How a Zeeman field on O3 polarizes the rest of 2-furoic acid

2-Furoic acid, C₅H₄O₃, has the SMILES OC(=O)c1ccco1, whose order numbers its heavy atoms. It is held planar, with these (y, z) in Å: O1 (1.00, 2.32), C2 (−0.24, 1.76), O3 (−1.26, 2.41), C4 (−0.16, 0.30), C5 (0.90, −0.58), C6 (0.33, −1.88), C7 (−1.03, −1.70), O8 (−1.34, −0.39), H on O1 (0.86, 3.28). The other hydrogens lie on the outer bisectors, with C–H = 1.09 Å. Ĥ is the Coulomb Hamiltonian of 10 π electrons (48 more are frozen) in 8 orbitals: π₁² π₂² π₃² π₄² π₅² of Hartree–Fock (RHF) in cc-pVDZ, and the 3 virtual π combinations closest to the STO-3G space. Its rounded integrals define a finite-basis problem, not the continuum one. Energies are in Eh, with totals counted from E(RHF) = −416.276 Eh. The Fock levels are π₁ −0.664 (44% on O8), π₂ −0.617 (43% on O1), π₃ −0.483 (49% on O3), π₄ −0.414, π₅ −0.336 (36% on C4), π₆ 0.165, π₇ 0.296 (34% on C6) and π₈ 0.378 (27% on C4). Percentages are uncertified weights of orbitals on atoms and, below, of vectors in excitations i → a of the RHF determinant (only the largest are listed).

ψ is the lowest of 1176 ¹A′ states (in Cs), with energy E₀. Let O_b be the π spin S_z on atom b, in Löwdin-orthogonalized projections of the valence STO-3G functions. Adding −εO_a to Ĥ, where a is O3, changes ⟨O_b⟩ by εR_b to first order. Bound R_b, first when b is C5. Bounds are rounded outwards. Widths are taken from the printed bounds; other table entries, intermediate steps and diagnostics use unrounded values.

As an exception, the self-response's ratio to the uncoupled one comes from the printed numbers. Its range is rounded outwards.

R_b = 2⟨f|K⁻¹|g⟩, where K = Ĥ − E₀, and f and g are O_aψ and O_bψ, both triplets. An untimed diagonalization, then verified, supplies ψ and the gap in K ⪰ Δ for each symmetry in which f has a part:
symmetry | states | lowest state | Δ | f consists of | ‖f‖ | ‖g‖ | ⟨f, g⟩
³A′ | 1512 | 71% π₅ → π₆ | 0.181 | 33% π₃ → π₆ and 16% π₃ → π₈ | 0.3682 | 0.3995 | −0.0091

For any x and y, with residuals r = f − Kx and s = g − Ky, J = ⟨f, y⟩ + ⟨x, s⟩ is off by ⟨r|K⁻¹|s⟩. As ‖2K⁻¹ − 1/Δ‖ ≤ 1/Δ, R_b lies in 2J + (⟨r, s⟩ ± ‖r‖‖s‖)/Δ (Barnsley–Robinson). With x = y = 0 this is (−0.009135 ± 0.3682×0.3995)/0.181 ≈ [−0.87, 0.77]. Taking x = f/ω, with f's mean excitation energy ω = 0.283, and y likewise, gives −0.1255 + (−0.002753 ± 0.09449×0.1684)/0.181 ≈ [−0.23, −0.05]. Later rows make J stationary in larger spaces: the span of O_cψ over all atoms c, or excitations of the determinant. Widths are relative to the uncertified R_b = −0.156.
x and y | dimension | ms | 2J | centre shift | ± | R_b | relative width | R_a
x = y = 0 | 0 | 8 | 0 | −0.05 | 0.813 | [−0.87, 0.77] | 1050% | [0.00, 1.50]
x ∝ f, y ∝ g | 1 | 10 | −0.125 | −0.015 | 0.088 | [−0.23, −0.05] | 115% | [0.957, 1.056]
span of all O_cψ | 7 | 10 | −0.151 | −0.01 | 0.058 | [−0.22, −0.10] | 77% | [0.980, 1.035]
singles | 15 | 18 | −0.107 | −0.106 | 0.655 | [−0.87, 0.45] | 846% | [0.77, 1.89]
up to doubles | 150 | 18 | −0.112 | −0.107 | 0.623 | [−0.85, 0.41] | 808% | [0.79, 1.87]
up to triples | 600 | 24 | −0.1539 | −0.0086 | 0.0449 | [−0.208, −0.117] | 58% | [0.989, 1.058]
up to quadruples | 1170 | 57 | −0.1545 | −0.0064 | 0.0298 | [−0.191, −0.131] | 38% | [0.991, 1.040]
up to quintuples | 1467 | 84 | −0.1556331 | −0.0000117 | 0.0000327 | [−0.155678, −0.155612] | 0.042% | [0.996169, 0.996214]

The 7 vectors made from the correlated ψ give an interval 10 times narrower than the 150 excitations of the determinant.

For all atoms, beside the uncertified sum over uncoupled RHF orbitals:
b | bonds from O3 | ⟨f, g⟩ | uncoupled | x ∝ f, y ∝ g | span of all O_cψ | up to quintuples | first of all the trial spaces to fix the sign
O3 | 0 | 0.1356 | 0.270 | [0.957, 1.056] | [0.980, 1.035] | [0.996169, 0.996214] | x ∝ f, y ∝ g
C2 | 1 | −0.1144 | −0.201 | [−0.87, −0.71] | [−0.812, −0.759] | [−0.777921, −0.777851] | x ∝ f, y ∝ g
O1 | 2 | −0.0125 | −0.033 | [−0.138, −0.095] | [−0.134, −0.109] | [−0.118675, −0.118638] | x ∝ f, y ∝ g
C4 | 2 | 0.0036 | 0.002 | [−0.02, 0.21] | [0.04, 0.19] | [0.108504, 0.108605] | span of all O_cψ
C5 | 3 | −0.0091 | −0.023 | [−0.23, −0.05] | [−0.22, −0.10] | [−0.155678, −0.155612] | x ∝ f, y ∝ g
O8 | 3 | −0.0003 | −0.002 | [−0.043, 0.034] | [−0.027, 0.024] | [−0.000722, −0.000659] | up to quintuples
C6 | 4 | 0.0012 | −0.002 | [−0.05, 0.10] | [−0.011, 0.087] | [0.033569, 0.033631] | up to quadruples
C7 | 4 | −0.0040 | −0.012 | [−0.18, 0.04] | [−0.17, −0.02] | [−0.08553, −0.08541] | span of all O_cψ

Alternation of the sign with the number of bonds provably fails at O1 and C7. The uncoupled estimate has the wrong sign at C6. By the best bounds on R_a, the self-response is 3.68 to 3.69 times the uncoupled one.